Lower bounds from smaller clusters, for charges (+6, −1, −2, −3) of masses (1, 1, 1, 1)

Four point charges move in continuous three-dimensional space, with H = Σ pᵢ²/2mᵢ + Σᵢ<ⱼ qᵢqⱼ/rᵢⱼ and ħ = 1. Particles 1 to 4 have charges +6, −1, −2, −3 and masses 1, 1, 1, 1. E is the bottom of the spectrum, at zero total momentum. Labels such as 12 name groups of particles. Bound E by splitting H.

Bounds are rounded outwards (lower ones down, upper ones up). Gaps, and percentages of them, come from the printed numbers.

If H is split into pieces, E is at least the sum of their ground energies. An attraction −g/r with kinetic energy νk²/2, where the momentum k is conjugate to the separation, has the ground energy −g²/(2ν). An isolated pair has ν = 1/mᵢ + 1/mⱼ:
attracting pairs | g | ν | energy alone
12 | 6 | 2 | −9
13 | 12 | 2 | −36
14 | 18 | 2 | −81

Drop the repulsions (23, 24, 34) and divide each particle's kinetic energy equally among its attractions. Rounded down, the pairs get ν₁₂ = ν₁₃ = ν₁₄ = 4/3, so E ≥ −½[36/(4/3) + 144/(4/3) + 324/(4/3)] = −189.00. Better, particle 1 gives 0.2 to 13 and 0.8 to 14. Then ν₁₂ = 1; ν₁₃ = 1.2; ν₁₄ = 1.8, and E ≥ −½[36/1 + 144/1.2 + 324/1.8] = −168.00.

At zero total momentum p₁ can be eliminated, and any combination Σcₙpₙ with cⱼ − cᵢ = 1 (and c₁ = 0) is conjugate to the separation of i and j. A semidefinite program picks
k₁₂ = p₂ + 0.11p₃ + 0.07p₄, ν₁₂ = 1.492
k₁₃ = 0.32p₂ + p₃ + 0.19p₄, ν₁₃ = 1.745
k₁₄ = 0.41p₂ + 0.34p₃ + p₄, ν₁₄ = 1.921
To three decimals, Σνk² is 1.994p₂² + 1.985p₃² + 1.991p₄² + 1.981p₂·p₃ + 1.996p₂·p₄ + 1.992p₃·p₄, and twice the kinetic energy is 2p₂² + 2p₃² + 2p₄² + 2p₂·p₃ + 2p₂·p₄ + 2p₃·p₄. Unrounded, the latter minus the former is positive semidefinite. So E ≥ −½[36/1.492 + 144/1.745 + 324/1.921] ≥ −137.66.

A triple can also keep part of a repulsion. Each takes a positive part of the kinetic form, which fixes its three ν (rounded here, with their shares of the isolated values; the rest of each is spent in triples that lack that pair). Its energy is at least inf (hφ)/φ for its Hamiltonian h and any φ > 0 (Barta). Here log φ is a polynomial of 255 terms in compactified distances, and Bernstein expansions verify the infimum. With optimized shares:
123: potential −2.34/r₁₂ − 1.44/r₁₃ + 2/r₂₃, with ν₁₂ = 0.7489 (37%), ν₁₃ = 0.2917 (15%), ν₂₃ = 0.5056 (25%). Its pair 12 alone would have −3.656, and the triple is above −3.782.
124: potential −3.66/r₁₂ − 1.98/r₁₄ + 3/r₂₄, with ν₁₂ = 0.8470 (42%), ν₁₄ = 0.2223 (11%), ν₂₄ = 0.6838 (34%). Its pair 14 alone would have −8.818, and the triple is above −9.264.
134: potential −10.56/r₁₃ − 16.02/r₁₄ + 6/r₃₄, with ν₁₃ = 1.696 (85%), ν₁₄ = 1.776 (89%), ν₃₄ = 1.618 (81%). Its pair 14 alone would have −72.25, and the triple is above −83.114.
So E ≥ −3.782 − 9.264 − 83.114 ≥ −96.16.

From above, 200 correlated Gaussians give E ≤ −95.57, in ball arithmetic. Relative to that energy:
pieces | E ≥ | gap | seconds
pairs, equal shares | −189.00 | 98% | –
pairs, tuned shares | −168.00 | 76% | –
pairs, mixed momenta | −137.66 | 44% | 0.03
triples | −96.16 | 0.62% | 58
Thus −96.16 ≤ E ≤ −95.57, from the row for triples. Triples close 99% of the gap that pairs leave.

The rest is uncertified. The triples' own trial energies add up to −95.86, so up to about 51% of their gap comes from bounding them, and the rest from the splitting. With the repulsions dropped, the best triples would give about −136. In the Gaussian state the repulsion is 1.79 (23), 2.84 (24) and 22.3 (34), or 64% of the pairs' gap of 42.09. Each triple's mean in that state exceeds its bound. The last column is the loss, relative to |E|, of the best splitting without that triple and its copies.
triple | mean | excess, over all copies | loss without it
123 | −3.626 | 0.156 | 3.2%
124 | −9.087 | 0.177 | 6.7%
134 | −82.860 | 0.254 | 30%

The relaxations' optimal ⟨1/r⟩, beside the Gaussian state's:
pairs | coupling | pairs' optimum | triples' optimum | Gaussians
12 | −6 | 4.02 | 1.3 | 0.965
13 | −12 | 6.88 | 4.6 | 4.60
14 | −18 | 9.37 | 8.7 | 8.73
23 | +2 | dropped | 1.0 | 0.895
24 | +3 | dropped | 1.2 | 0.945
34 | +6 | dropped | 3.7 | 3.72